Model of an ion on sidebands of two modes with a Kerr term: third level of a sector

A doublet (σz = ±1, σ₊ = σ₋† = |↑⟩⟨↓|) couples to untruncated oscillators a and b. In units of a's quantum,
H = a†a + 1.25b†b + 0.25σz + 0.25a†²a² + 0.25(a²σ₊ + a†²σ₋) + (b†σ₊ + bσ₋).
Enclose the third-lowest eigenvalue E among the states that H connects to |1,0,↓⟩ (one quantum in a, none in b).

Bounds are rounded outwards (lower ones down, upper ones up). Gaps and percentage errors come from the printed numbers.

a²σ₊ annihilates |1,0,↓⟩, and b†σ₊ and a†²σ₋ alternately generate |1,0,↓⟩, |1,1,↑⟩, |3,1,↓⟩, |3,2,↑⟩, |5,2,↓⟩, …. In this chain d(n) = ⟨n|H|n⟩ and β(n) = ⟨n−1|H|n⟩², counting sites from 0.
|2j+1,j,↓⟩: d(2j) = (2j+1) + 1.25j − 0.25 + 0.25(2j+1)(2j) = j² + 3.75j + 0.75, β(2j) = 0.0625(2j+1)(2j).
|2j+1,j+1,↑⟩: d(2j+1) = (2j+1) + 1.25(j+1) + 0.25 + 0.25(2j+1)(2j) = j² + 3.75j + 2.5, β(2j+1) = j+1.
Thus d = 0.75, 2.5, 5.5, 7.25, 12.25, 14, 21, 22.75, … and β = 0, 1, 0.375, 2, 1.25, 3, 2.625, 4, ….

For any weight q > 0, a link can lower the energy by at most qψ(n)² + (β/q)ψ(n−1)², by a completed square. So H ≥ diag R, with R(n) = d(n) − q(n) − β(n+1)/q(n+1) and q(0) = 0. For the tail, q(2j) = 2j+1 and q(2j+1) = j+1 give, for n ≥ 1,
R(2j) = j² + 3.75j + 0.75 − (2j+1) − 1 = j² + 1.75j − 1.25,
R(2j+1) = j² + 3.75j + 2.5 − (j+1) − 0.0625(2j+2) = j² + 2.625j + 1.375.
Beyond site 5, R(n) ≥ R(6) = 13 ≥ x = 4.801, so there the pivots of H − x, eliminated inwards by p(n) = d(n) − x − β(n+1)/p(n+1), are at least q(n). From q(6) = 7, rounding down:
p(5): 9.199 − 2.625/7 → 8.824
p(4): 7.449 − 3/8.824 → 7.109
p(3): 2.449 − 1.25/7.109 → 2.273
p(2): 0.699 − 2/2.273 → −0.181
p(1): −2.301 + 0.375/0.181 → −0.23
p(0): −4.051 + 1/0.23 → 0.296
With two negative pivots, Sylvester's law of inertia allows at most two levels below x, so E ≥ 4.801.

Cutting the chain after site 5 can only raise each level (Ritz). At x = 4.803, rounding up:
p(5): 9.197 → 9.197
p(4): 7.447 − 3/9.197 → 7.121
p(3): 2.447 − 1.25/7.121 → 2.272
p(2): 0.697 − 2/2.272 → −0.183
p(1): −2.303 + 0.375/0.183 → −0.253
p(0): −4.053 + 1/0.253 → −0.1
Three are negative, so E < 4.803.

Likewise, with more digits and enough sites to converge, for levels 1 to 4:
level | uncoupled | lower | upper
1 | 0.75 | 0.2829 | 0.2830
2 | 2.5 | 2.8152 | 2.8153
3 | 5.5 | 4.8022 | 4.8023
4 | 7.25 | 7.8210 | 7.8211
Levels 2 and 3 stay at least 1.98 apart.

Levels 2 to 4 have the mean spacing D ≈ 2.50. Each row is a separate certificate, whose pivots keep more digits than the worked ones.
last site kept | lower (pivots) | upper (chain cut there) | gap/D | time
2 | 4.69 | 5.63 | 0.38 | 4 ms
3 | 4.782 | 4.847 | 0.026 | 5 ms
4 | 4.7974 | 4.8043 | 0.0028 | 3 ms
5 | 4.802158 | 4.802248 | 3.6e-5 | 4 ms
6 | 4.8022073 | 4.8022099 | 1.0e-6 | 4 ms
7 | 4.802209327 | 4.802209343 | 6.4e-9 | 4 ms

The uncertified eigenvector's largest weights are 67.0% on |3,1,↓⟩, 26.0% on |3,2,↑⟩ and 6.0% on |1,1,↑⟩, with ⟨a†a⟩ ≈ 2.89, ⟨b†b⟩ ≈ 1.26 and ⟨σz⟩ ≈ −0.361. Second-order perturbation theory about site 2 gives 5.5 + 0.375/3 − 2/1.75 ≈ 4.482, which is too low by 13% of D.